Flux 0 or π in the spinless t–V model on the sawtooth chain

Spinless fermions move on an infinite one-dimensional lattice with sites A and B in each cell. Each cell's bonds, with the far end's cell offset in brackets, are of two types:
  α (base): A–A(1), with t = 1, V = 6
  β (teeth): A–B, B–A(1), with t = 0.7, V = 4.2
Coordination numbers are 4 for A, and 2 for B.

  H = Σ_bonds [−t T_ij + V n_i n_j],

with T_ij = c†_i c_j + h.c. and n_i = c†_i c_i. In a second model t has the opposite sign on B–A(1), in every cell. Which has the lower ground-state energy per site e, at n = 1/6, 1/4, 1/2, 2/3 and 3/4 fermions per site?

Bounds are rounded outwards (lower ones down, upper ones up). Gaps come from the printed numbers.

Only the product of signs around a ring matters. The mean diagonal element of the k-th power of the matrix −t_ij sums closed walks of k steps. For k = 2 to 5 it is 1.98, −1.47, 8.3606 and −12.152 in the first model, and 1.98, 1.47, 8.3606 and 12.152 in the second, so rings of three sites tell them apart.

Lower bounds come from Anderson's argument. In a symmetry-averaged state equivalent terms have equal means, so one cell of H − μ Σ n_i has the same mean as any cluster operator h with the same total coefficient for each type of term. That mean is at least the lowest level of h over all particle numbers. In the second model the symmetries may change signs of c, so within a type a hopping on a reversed bond counts with a minus sign. The coefficients are optimized on the sites A0 B0 A1 B1 A2 A3, and then on A0 B0 A1 B1 A2 B2 A3 B3 A4 B4 A5 B5 A6, in 3 s a point. Sites are named by position, so B1 is site B of cell 1. Upper bounds are from matrix-product states of bond dimension up to 56. The gap between the two is given relative to the energy that the upper bound gains over uncorrelated sites, filled at random.

For the first model at n = 1/2, with sites numbered from 1 as listed, the coefficients on six sites, at μ = 3.854, round to
  h = −0.504 T_13 − 0.496 T_35 − 0.03 T_12 − 0.652 T_23 − 0.67 T_34 − 0.048 T_45 + 2.914 n_1 n_3 + 2.854 n_3 n_5 + 0.232 n_5 n_6 + 1.382 n_1 n_2 + 2.838 n_2 n_3 + 2.812 n_3 n_4 + 1.368 n_4 n_5 − 1.408 n_1 − 1.041 n_3 − 1.398 n_5 − 0.007 n_6 − 1.897 n_2 − 1.957 n_4.
With 0, 1, 2, … fermions the lowest levels are about 0.00, −2.67, −4.128, −4.128, −4.103, −3.86, 6.69. The proved minimum gives e ≥ [−4.1283 + 3.854]/2 ≥ −0.1372. A separate certificate, not shown, has less rounded coefficients, and its own minimum over all particle numbers gives −0.1369.

For the second, the coefficients on six sites, at μ = 4.37, round to
  h = −0.5 T_13 − 0.5 T_35 − 0.17 T_12 + 0.51 T_23 − 0.55 T_34 + 0.17 T_45 + 3.16 n_1 n_3 + 2.84 n_3 n_5 + 1.61 n_1 n_2 + 2.79 n_2 n_3 + 2.45 n_3 n_4 + 1.55 n_4 n_5 − 1.52 n_1 − 1.39 n_3 − 1.46 n_5 − 2.19 n_2 − 2.18 n_4.
The levels are about 0.00, −2.69, −4.557, −4.557, −4.556, −4.34, 5.66. The proved minimum gives e ≥ [−4.5574 + 4.37]/2 = −0.0937.

The table's other lower bounds, including all those on 13 sites, come from separate certificates that are not shown. Unless stated otherwise, what follows uses the better lower bound in each row.
n | model | lower bound, 6 sites | lower bound, 13 sites | upper bound | uncorrelated sites | gap
1/6 | first | −0.4228 | −0.3824 | −0.3710 | 0.2000 | 2.0%
1/6 | second | −0.2917 | −0.2691 | −0.2595 | 0.2000 | 2.1%
1/4 | first | −0.4649 | −0.4080 | −0.3975 | 0.4500 | 1.2%
1/4 | second | −0.3260 | −0.2808 | −0.2734 | 0.4500 | 1.0%
1/2 | first | −0.1369 | −0.1345 | −0.1343 | 1.8000 | 0.010%
1/2 | second | −0.0937 | −0.0912 | −0.0910 | 1.8000 | 0.011%
2/3 | first | 1.1019 | 1.1272 | 1.1404 | 3.2000 | 0.64%
2/3 | second | 1.0621 | 1.0972 | 1.1114 | 3.2000 | 0.68%
3/4 | first | 1.9489 | 1.9988 | 2.0052 | 4.0500 | 0.31%
3/4 | second | 1.9281 | 1.9840 | 1.9925 | 4.0500 | 0.41%

The second energy minus the first lies, at
  n = 1/6: between −0.2691 + 0.3710 = 0.1019 and −0.2595 + 0.3824 = 0.1229, so the first model is lower.
  n = 1/4: between −0.2808 + 0.3975 = 0.1167 and −0.2734 + 0.4080 = 0.1346, so the first model is lower.
  n = 1/2: between −0.0912 + 0.1343 = 0.0431 and −0.0910 + 0.1345 = 0.0435, so the first model is lower.
  n = 2/3: between 1.0972 − 1.1404 = −0.0432 and 1.1114 − 1.1272 = −0.0158, so the second model is lower.
  n = 3/4: between 1.9840 − 2.0052 = −0.0212 and 1.9925 − 1.9988 = −0.0063, so the second model is lower.
The 6-site bounds already decide n = 1/6, 1/4 and 1/2. By continuity the two energies cross between n = 1/2 and 2/3.